21 spin-polarized electrons in a two-dimensional parabolic dot

N = 21 spin-polarized electrons have H = Σ½(pᵢ² + rᵢ²) + ΣV(rᵢⱼ) on ℝ², in oscillator units, with V = 4/r for each of 210 pair distances r. The ratio of the oscillator length to the effective Bohr radius is thus 4. E is the ground-state energy.

Bounds are rounded outwards (lower ones down, upper ones up), and the constants in the Onsager bound in the safe direction. Gaps come from the printed numbers.

Filling shells gives 1 × 1 + 2 × 2 + 3 × 3 + 4 × 4 + 5 × 5 + 6 × 6 = 91 for V = 0, of which 90 is internal. Keeping fractions x of the internal kinetic energy and y of the trap leaves 90√(xy).

Tangent: convexity in r² gives 1/r ≥ 3/(2 × 4.65) − r²/(2 × 4.65³). Over 210 pairs that uses 21 × 4/4.65³ = 0.83545 of the trap, so E ≥ 1 + 90√0.16455 + 1260/4.65, at least 308.47.

Pairs: give them 0.2 of the kinetic energy and 0.86 of the trap, as 0.4p²/21 + 0.86r²/42 + 4/r each. Its levels are certified to be at least 1.3379 in odd states. So E ≥ 1 + 90√(0.8 × 0.14) + 210 × 1.3379 ≥ 312.07. Giving them everything, as Hall and Post do, yields 307.03.

Onsager: centre a countercharge 21 on the centre of mass, ρ = 0, with surface density ∝ √(6.15² − ρ²). In the plane its potential is at least 15.75π(1 − ρ²/75.645)/6.15, and its self-energy is 132.3π/6.15. Spreading each electron on a sphere of radius 6.15/√63 costs at most √63/6.15. As field energy is positive, ΣV + 0.85088 × ½Σρᵢ² ≥ 4 × (101.373 − 27.103) up to rounding, so E ≥ 1 + 90√0.14912 + 297.080, at least 332.83.

From above, take the closed-shell determinant at internal frequency Ω. By relative quanta q, with 1/r in units of √(πΩ/2):
q | pairs | ⟨1/r⟩ | product
1 | 8337/128 | 1/2 | 32.5664
3 | 2121/32 | 3/8 | 24.8555
5 | 3003/64 | 5/16 | 14.6631
7 | 777/32 | 35/128 | 6.6394
9 | 945/128 | 63/256 | 1.8169
The sum is 80.5413, so the energy is 1 + 45(Ω + 1/Ω) + 403.7742√Ω, and Ω = 0.34 gives E ≤ 384.10.

Relative to the shift 384.10 − 91, the gaps are 26% for the tangent, 25% for pairs and 17% for Onsager, so 332.83 ≤ E ≤ 384.10.

For other N:
N | free | tangent point | tangent bound | radius | Onsager | Ω | upper
10 | 30 | 3.7 | 87.27 | 4.95 | 84.67 | 0.4 | 104.61
20 | 85 | 4.6 | 284.27 | 6.05 | 304.85 | 0.34 | 353.29
22 | 98 | 4.75 | 333.81 | 6.25 | 362.18 | 0.34 | 416.73
42 | 258 | 5.8 | 987.49 | 7.6 | 1145.95 | 0.3 | 1266.87